NH₃⁹⁺ as a zigzag: a lower bound from the local energy, built term by term

An electron moves around these fixed nuclei, with positions (x, y, z) in bohr:
  1: charge 7 at (0.003, 0.001, 0)
  2: charge 1 at (−0.177, −0.162, 0)
  3: charge 1 at (−0.417, −0.042, 0)
  4: charge 1 at (−0.597, −0.205, 0)
E is the ground-state energy. In atomic units, without the constant repulsion between the nuclei, H = −∇²/2 + V, where V is the sum over the nuclei of −(charge)/(distance from the nucleus). Write Δ for ∇².
A variational calculation with many Gaussians gives E ≈ −32.431 (computed). The task is to prove a lower bound without a basis set.

Terms that are alike share a coefficient, and are written as sums:
  Σ is over all the nuclei
  Σ_A is over nucleus 1
  Σ_B is over nucleus 2
  Σ_C is over nucleus 3
  Σ_D is over nucleus 4
  Σ_K is over the pair (1, 2), 0.24 apart
  Σ_L is over the pair (2, 3), 0.27 apart
  Σ_M is over the pair (3, 4), 0.24 apart
Inside a sum, a is the electron's distance from the first nucleus and b from the second. So |∇a| = 1 and Δa = 2/a, and c = ∇a·∇b is the cosine of the angle between the directions to the two nuclei. Also r² = x² + y² + z².

The local energy of φ = exp(−S) is
  W = Hφ/φ = V + ΔS/2 − |∇S|²/2.
For any state ψ, integration by parts gives ⟨ψ|H − W|ψ⟩ = ∫|∇ψ − ψ∇φ/φ|²/2 ≥ 0, so E ≥ inf W (Barta's inequality). Here S must be finite inside the region. It may have cusps, but no kink across a surface, which would add a delta function to W. W is concave in the coefficients of S, so optimizing them is a convex problem with one constraint for each configuration, and only a few constraints are active. Adding a multiple of f to S changes W at the rate Δf/2 − ∇S·∇f. It can raise the best bound by at most its coefficient times the sum of these rates, weighted by the active constraints' Lagrange multipliers. Limits are for ε → 0⁺. Where W diverges, the constraint is that its leading coefficient is not negative, and the rates are those of that coefficient. The rates use the printed coefficients. Multipliers and optimized values are only computed. The multipliers add up to 1, apart from those where W diverges, and negligible ones are left out. “Proved” means that W ≥ the bound was verified for all configurations by interval arithmetic on boxes, with 1/r as a coordinate far away, and with each pole bounded through its coefficient. Proved bounds are rounded down, and the gaps and their percentages come from the bounds and E as printed.

Start with S = α Σ_A(a) + β Σ_B(a) + γ Σ_C(a) + δ Σ_D(a), a product of orbitals on all the nuclei. W's poles at the nuclei must not be negative, so α ≥ 7, β ≥ 1, γ ≥ 1 and δ ≥ 1. But far away all the ∇a are parallel, so |∇S|² tends to at least 100, and the best bound is only −50. S needs each cusp only near its own nucleus.

Each new term comes from a scan of simple ones, with additive constants sized from the variational calculation. Every candidate in turn is added, with all the coefficients roughly optimized, and one is picked by how close its bound comes to the computed E, with a penalty for a long formula. The other candidates shown are sampled afterwards, favouring those that gain, but leaving out any that beat it or nearly tie. Pairs of the candidates shown are tried too, though some may be skipped. A pair is kept only if it looks clearly better than those tried that include the term picked and have no tiny coefficient. The search also tries dropping a term that it added earlier, or changing any additive constant in it. These tries are reported only when they are adopted.

Round 1. About 330 candidates are tried for a term ηf, including these:
  f = ln(Σ_A(exp(−8a)) + 0.5 Σ_B(exp(−8a)) + Σ_C(exp(−8a)) + Σ_D(exp(−8a))).
  f = ln(10 Σ_A(exp(−4a)) + Σ_B(exp(−4a)) + Σ_C(exp(−4a)) + Σ_D(exp(−4a))).
  f = ln(0.03 Σ_A(exp(−4a)) + Σ_B(exp(−4a)) + Σ_C(exp(−4a)) + Σ_D(exp(−4a))).
  f = Σ_C(ln(0.03 + a²)), Δf = Σ_C(6/(0.03 + a²) − 4a²/(0.03 + a²)²).
  f = Σ_C(ln(0.1 + a²)), Δf = Σ_C(6/(0.1 + a²) − 4a²/(0.1 + a²)²).
With all the coefficients optimized again:
  f | best η | bound
  ln(Σ_A(exp(−8a)) + 0.5 Σ_B(exp(−8a)) + Σ_C(exp(−8a)) + Σ_D(exp(−8a))) | −0.21 | −33.5
  ln(10 Σ_A(exp(−4a)) + Σ_B(exp(−4a)) + Σ_C(exp(−4a)) + Σ_D(exp(−4a))) | −1.2 | −33.0
  ln(0.03 Σ_A(exp(−4a)) + Σ_B(exp(−4a)) + Σ_C(exp(−4a)) + Σ_D(exp(−4a))) | −0.56 | −38.4
  Σ_C(ln(0.03 + a²)) | no gain (meaning under about 1% of what is left to gain)
  Σ_C(ln(0.1 + a²)) | no gain
Keep ln(10 Σ_A(exp(−4a)) + Σ_B(exp(−4a)) + Σ_C(exp(−4a)) + Σ_D(exp(−4a))), so that S = α Σ_A(a) + β Σ_B(a) + γ Σ_C(a) + δ Σ_D(a) + η ln(10 Σ_A(exp(−4a)) + Σ_B(exp(−4a)) + Σ_C(exp(−4a)) + Σ_D(exp(−4a))).
With η = −1.2, δ = 0.1, γ = 0, β = 0.12 and α = 2.6, E ≥ −33.01 is proved, which leaves a gap of 0.58 to the computed E.
At the optimum, the active constraints are:
  (1) (−0.077, −0.049, 0.166), 0.19 from nucleus 1: multiplier 0.63
  (2) (0.06, 0.07, 0), 0.089 from nucleus 1: multiplier 0.33
  (3) (−0.2, −0.2, 0), 0.044 from nucleus 2: multiplier 0.04

Round 2. About 320 candidates are tried for a term ζf, including these:
  f = Σ_K(1/(0.03 + ab)), Δf = Σ_K(−2a/(b(0.03 + ab)²) − 2b/(a(0.03 + ab)²) − 2c/(0.03 + ab)² + 2a²/(0.03 + ab)³ + 2b²/(0.03 + ab)³ + 4abc/(0.03 + ab)³).
  f = ln(0.03 Σ_A(exp(−15a)) + Σ_B(exp(−15a)) + Σ_C(exp(−15a)) + Σ_D(exp(−15a))).
  f = Σ_K(a/(0.5 + b)), Δf = Σ_K(2/(a(0.5 + b)) − 2a/(b(0.5 + b)²) − 2c/(0.5 + b)² + 2a/(0.5 + b)³).
  f = Σ_M(ln(0.1 + ab)), Δf = Σ_M(2a/(b(0.1 + ab)) + 2b/(a(0.1 + ab)) + 2c/(0.1 + ab) − a²/(0.1 + ab)² − b²/(0.1 + ab)² − 2abc/(0.1 + ab)²).
  f = Σ_M(ln(0.03 + ab)), Δf = Σ_M(2a/(b(0.03 + ab)) + 2b/(a(0.03 + ab)) + 2c/(0.03 + ab) − a²/(0.03 + ab)² − b²/(0.03 + ab)² − 2abc/(0.03 + ab)²).
  f = Σ_M((a − b)³), Δf = Σ_M(−6a²/b + 30a + 6b²/a − 30b − 12ac + 12bc).
  f = ln(Σ_A(exp(−6a)) + 0.03 Σ_B(exp(−6a)) + Σ_C(exp(−6a)) + Σ_D(exp(−6a))).
With all the coefficients optimized again:
  f | rates at (1), (2), (3) | weighted sum | best ζ | bound
  Σ_K(1/(0.03 + ab)) | 250, 330, −1600 | 200 | 0.00032 | −32.94
  ln(0.03 Σ_A(exp(−15a)) + Σ_B(exp(−15a)) + Σ_C(exp(−15a)) + Σ_D(exp(−15a))) | −9.4, 7.8, −220 | −12 | −0.0017 | −32.97
  Σ_K(a/(0.5 + b)) | −2.9, 3.6, −23 | −1.6 | −0.29 | −32.62
  Σ_M(ln(0.1 + ab)) | 4.8, −14, 16 | −0.96 | −0.12 | −32.94
  Σ_M(ln(0.03 + ab)) | 4.6, −17, 20 | −1.9 | −0.085 | −32.91
  Σ_M((a − b)³) | −0.12, 0.17, −0.29 | −0.031 | no gain
  ln(Σ_A(exp(−6a)) + 0.03 Σ_B(exp(−6a)) + Σ_C(exp(−6a)) + Σ_D(exp(−6a))) | 11, −16, −2.8 | 1.5 | 0.034 | −32.94
Keep Σ_K(a/(0.5 + b)), so that S = α Σ_A(a) + β Σ_B(a) + γ Σ_C(a) + δ Σ_D(a) + η ln(10 Σ_A(exp(−4a)) + Σ_B(exp(−4a)) + Σ_C(exp(−4a)) + Σ_D(exp(−4a))) + ζ Σ_K(a/(0.5 + b)).
With ζ = −0.29, η = −0.88, δ = 0.1, γ = 0.023, β = 0.116 and α = 4.112, E ≥ −32.626 is proved, which leaves a gap of 0.20.

Round 3. About 320 candidates are tried for a term κf, including these:
  f = Σ_D(a²/(0.5 + a)), Δf = Σ_D(6/(0.5 + a) − 6a/(0.5 + a)² + 2a²/(0.5 + a)³).
  f = x/(0.03 + r²), Δf = 8r²x/(0.03 + r²)³ − 10x/(0.03 + r²)².
  f = Σ_K(ln(a + b)), Δf = Σ_K(2/(a(a + b)) + 2/(b(a + b)) − 2(1 + c)/(a + b)²).
  f = y/(0.1 + r²)², Δf = 24r²y/(0.1 + r²)⁴ − 20y/(0.1 + r²)³.
  f = Σ_A(√(0.01 + a²)), Δf = Σ_A(3/√(0.01 + a²) − a²/((0.01 + a²)√(0.01 + a²))).
With all the coefficients optimized again:
  f | best κ | bound
  Σ_D(a²/(0.5 + a)) | 0.52 | −32.580
  x/(0.03 + r²) | −0.00076 | −32.572
  Σ_K(ln(a + b)) | no gain
  y/(0.1 + r²)² | 0.000077 | −32.613
  Σ_A(√(0.01 + a²)) | 0.045 | −32.608
Keep x/(0.03 + r²), so that S = α Σ_A(a) + β Σ_B(a) + γ Σ_C(a) + δ Σ_D(a) + η ln(10 Σ_A(exp(−4a)) + Σ_B(exp(−4a)) + Σ_C(exp(−4a)) + Σ_D(exp(−4a))) + ζ Σ_K(a/(0.5 + b)) + κx/(0.03 + r²).
With κ = −0.0008, ζ = −0.28, η = −0.864, δ = 0.12, γ = 0.033, β = 0.119 and α = 4.149, E ≥ −32.577 is proved, which leaves a gap of 0.15.
At the optimum, the active constraints are:
  (1) (0.007, 0.118, 0), 0.12 from nucleus 1: multiplier 0.409
  (2) (−0.033, −0.104, 0), 0.11 from nucleus 1: multiplier 0.24
  (3) (−0.15, −0.38, 0), 0.22 from nucleus 2: multiplier 0.22
  (4) (−0.14, 0.22, 0), 0.26 from nucleus 1: multiplier 0.1
  (5) (0.05, 0.03, 0), 0.055 from nucleus 1: multiplier 0.03
  (6) (−0.423, −0.043, 0), 0.0061 from nucleus 3: multiplier 0.001

Round 4. About 320 candidates are tried for a term νf, including these:
  f = ln(Σ_A(exp(−8a)) + Σ_B(exp(−8a)) + Σ_C(exp(−8a)) + 5 Σ_D(exp(−8a))).
  f = Σ_M(a/(0.5 + b)), Δf = Σ_M(2/(a(0.5 + b)) − 2a/(b(0.5 + b)²) − 2c/(0.5 + b)² + 2a/(0.5 + b)³).
  f = Σ_A(a²/(0.5 + a)), Δf = Σ_A(6/(0.5 + a) − 6a/(0.5 + a)² + 2a²/(0.5 + a)³).
  f = y/(0.1 + r²), Δf = 8r²y/(0.1 + r²)³ − 10y/(0.1 + r²)².
  f = Σ_L(ln(a + b)), Δf = Σ_L(2/(a(a + b)) + 2/(b(a + b)) − 2(1 + c)/(a + b)²).
  f = Σ_M(1/(0.1 + ab)), Δf = Σ_M(−2a/(b(0.1 + ab)²) − 2b/(a(0.1 + ab)²) − 2c/(0.1 + ab)² + 2a²/(0.1 + ab)³ + 2b²/(0.1 + ab)³ + 4abc/(0.1 + ab)³).
With all the coefficients optimized again:
  f | rates at (1), (2), (3), (4), (5), (6) | weighted sum | best ν | bound
  ln(Σ_A(exp(−8a)) + Σ_B(exp(−8a)) + Σ_C(exp(−8a)) + 5 Σ_D(exp(−8a))) | 1.71, −18.6, 19.8, 28.3, −63.4, −652 | 0.87 | no gain
  Σ_M(a/(0.5 + b)) | −0.44, 0.89, −3.1, 0.18, −2.5, 220 | −0.49 | −0.14 | −32.535
  Σ_A(a²/(0.5 + a)) | 1.5, 2.0, −3.0, −1.4, 3.5, −2.8 | 0.40 | 0.040 | −32.562
  y/(0.1 + r²) | −90, 82, 8.3, −35, −49, −1.4 | −20 | −0.0015 | −32.553
  Σ_L(ln(a + b)) | −8.6, 18, −11, −6.6, −15, 530 | −2.2 | −0.0091 | −32.559
  Σ_M(1/(0.1 + ab)) | 24, −15, 23, 14, 46, −3500 | 11 | 0.0053 | −32.541
Keep Σ_M(a/(0.5 + b)), so that S = α Σ_A(a) + β Σ_B(a) + γ Σ_C(a) + δ Σ_D(a) + η ln(10 Σ_A(exp(−4a)) + Σ_B(exp(−4a)) + Σ_C(exp(−4a)) + Σ_D(exp(−4a))) + ζ Σ_K(a/(0.5 + b)) + κx/(0.03 + r²) + ν Σ_M(a/(0.5 + b)).
With ν = −0.14, κ = −0.001, ζ = −0.25, η = −0.91, δ = 0.03, γ = 0.192, β = 0.128 and α = 3.937, E ≥ −32.54 is proved, which leaves a gap of 0.11.
At the optimum, the active constraints are:
  (1) (−0.063, −0.039, 0.103), 0.13 from nucleus 1: multiplier 0.45
  (2) (−0.08, −0.42, 0), 0.28 from nucleus 2: multiplier 0.21
  (3) (0.15, 0.08, 0), 0.17 from nucleus 1: multiplier 0.15
  (4) (0.03, 0.1, 0), 0.10 from nucleus 1: multiplier 0.13
  (5) (0.05, 0.03, 0), 0.055 from nucleus 1: multiplier 0.05
  (6) (−0.44, −0.05, 0), 0.024 from nucleus 3: multiplier 0.01

Round 5. About 310 candidates are tried for a term τf, including these:
  f = ln(Σ(exp(−8a))), for which, with m for the sum, ∇m = Σ((−8 exp(−8a))∇a), Δm = Σ((64 − 16/a) exp(−8a)) and Δf = Δm/m − |∇m|²/m².
  f = xy/√(0.1 + r²), Δf = 3r²xy/((0.1 + r²)²√(0.1 + r²)) − 7xy/((0.1 + r²)√(0.1 + r²)).
  f = Σ_L(a/(a + b)), Δf = Σ_L(2/(a(a + b)) − 2(2 + c)/(a + b)² − 2a/(b(a + b)²) + 4a(1 + c)/(a + b)³).
  f = ln(Σ_A(exp(−8a)) + 0.2 Σ_B(exp(−8a)) + Σ_C(exp(−8a)) + Σ_D(exp(−8a))).
  f = ln(Σ_A(exp(−6a)) + Σ_B(exp(−6a)) + 5 Σ_C(exp(−6a)) + Σ_D(exp(−6a))).
  f = Σ_L((a − b)⁴), Δf = Σ_L(8(a − b)³/a − 8(a − b)³/b + 24(1 − c)(a − b)²).
  f = Σ_M((a − b)³).
With all the coefficients optimized again:
  f | rates at (1), (2), (3), (4), (5), (6) | weighted sum | best τ | bound
  ln(Σ(exp(−8a))) | −2.97, 29.4, 17.9, −8.13, −65.7, −196 | 1.2 | 0.0029 | −32.534
  xy/√(0.1 + r²) | −0.82, −1.4, −3.5, −1.5, −1.3, −0.83 | −1.5 | −0.0041 | −32.532
  Σ_L(a/(a + b)) | 1.6, −2.0, −1.0, −2.3, −1.5, −88 | −1.1 | −0.0071 | −32.531
  ln(Σ_A(exp(−8a)) + 0.2 Σ_B(exp(−8a)) + Σ_C(exp(−8a)) + Σ_D(exp(−8a))) | −0.96, 35, 15, −13, −76, −210 | 1.6 | 0.014 | −32.520
  ln(Σ_A(exp(−6a)) + Σ_B(exp(−6a)) + 5 Σ_C(exp(−6a)) + Σ_D(exp(−6a))) | −8.4, 21, 19, 3.4, −26, −180 | 0.82 | 0.0052 | −32.533
  Σ_L((a − b)⁴) | 0.084, 0.038, 0.021, 0.055, 0.038, −2.4 | 0.034 | 0.068 | −32.533
  Σ_M((a − b)³) | −0.061, −0.054, 0.087, 0.23, 0.13, 0.67 | 0.017 | no gain
Keep ln(Σ_A(exp(−8a)) + 0.2 Σ_B(exp(−8a)) + Σ_C(exp(−8a)) + Σ_D(exp(−8a))), so that S = α Σ_A(a) + β Σ_B(a) + γ Σ_C(a) + δ Σ_D(a) + η ln(10 Σ_A(exp(−4a)) + Σ_B(exp(−4a)) + Σ_C(exp(−4a)) + Σ_D(exp(−4a))) + ζ Σ_K(a/(0.5 + b)) + κx/(0.03 + r²) + ν Σ_M(a/(0.5 + b)) + τ ln(Σ_A(exp(−8a)) + 0.2 Σ_B(exp(−8a)) + Σ_C(exp(−8a)) + Σ_D(exp(−8a))).
With τ = 0.014, ν = −0.14, κ = −0.0011, ζ = −0.25, η = −0.983, δ = 0.03, γ = 0.192, β = 0.117 and α = 3.7643, E ≥ −32.522 is proved, which leaves a gap of 0.091.
At the optimum, the active constraints with the largest multipliers are:
  (1) (−0.025, −0.042, 0.099), 0.11 from nucleus 1: multiplier 0.446
  (2) (−0.1, −0.4, 0), 0.25 from nucleus 2: multiplier 0.18
  (3) (0.18, 0.04, 0), 0.18 from nucleus 1: multiplier 0.18
  (4) (0.01, 0.1, 0), 0.099 from nucleus 1: multiplier 0.13

Round 6. About 290 candidates are tried for a term ξf, including these:
  f = Σ_K((a − b)²/(a + b)²), Δf = Σ_K(4(a − b)/(a(a + b)²) − 4(a − b)/(b(a + b)²) + 4(1 − c)/(a + b)² − 4(a − b)²/(a(a + b)³) − 4(a − b)²/(b(a + b)³) + 12(1 + c)(a − b)²/(a + b)⁴).
  f = Σ_A(√(0.03 + a²)), Δf = Σ_A(3/√(0.03 + a²) − a²/((0.03 + a²)√(0.03 + a²))).
  f = ln(Σ(exp(−6a))), for which, with m for the sum, ∇m = Σ((−6 exp(−6a))∇a), Δm = Σ((36 − 12/a) exp(−6a)) and Δf = Δm/m − |∇m|²/m².
  f = Σ_M((a − b)³).
  f = Σ_L(1/(a + b)), Δf = Σ_L(−2/(a(a + b)²) − 2/(b(a + b)²) + 4(1 + c)/(a + b)³).
With all the coefficients optimized again:
  f | best ξ | bound
  Σ_K((a − b)²/(a + b)²) | 0.0017 | −32.504
  Σ_A(√(0.03 + a²)) | 0.027 | −32.508
  ln(Σ(exp(−6a))) | 0.0039 | −32.517
  Σ_M((a − b)³) | no gain
  Σ_L(1/(a + b)) | 0.00040 | −32.518
Keep Σ_K((a − b)²/(a + b)²), so that S = α Σ_A(a) + β Σ_B(a) + γ Σ_C(a) + δ Σ_D(a) + η ln(10 Σ_A(exp(−4a)) + Σ_B(exp(−4a)) + Σ_C(exp(−4a)) + Σ_D(exp(−4a))) + ζ Σ_K(a/(0.5 + b)) + κx/(0.03 + r²) + ν Σ_M(a/(0.5 + b)) + τ ln(Σ_A(exp(−8a)) + 0.2 Σ_B(exp(−8a)) + Σ_C(exp(−8a)) + Σ_D(exp(−8a))) + ξ Σ_K((a − b)²/(a + b)²).
With ξ = 0.0017, τ = 0.014, ν = −0.11, κ = −0.0012, ζ = −0.252, η = −0.98, δ = 0.067, γ = 0.149, β = 0.1023 and α = 3.789, E ≥ −32.508 is proved, which leaves a gap of 0.077.

In all, S = 3.789 Σ_A(a) + 0.1023 Σ_B(a) + 0.149 Σ_C(a) + 0.067 Σ_D(a) − 0.98 ln(10 Σ_A(exp(−4a)) + Σ_B(exp(−4a)) + Σ_C(exp(−4a)) + Σ_D(exp(−4a))) − 0.252 Σ_K(a/(0.5 + b)) − 0.0012x/(0.03 + r²) − 0.11 Σ_M(a/(0.5 + b)) + 0.014 ln(Σ_A(exp(−8a)) + 0.2 Σ_B(exp(−8a)) + Σ_C(exp(−8a)) + Σ_D(exp(−8a))) + 0.0017 Σ_K((a − b)²/(a + b)²)
gives E ≥ −32.508. The gap is 0.24% of the binding energy, −E.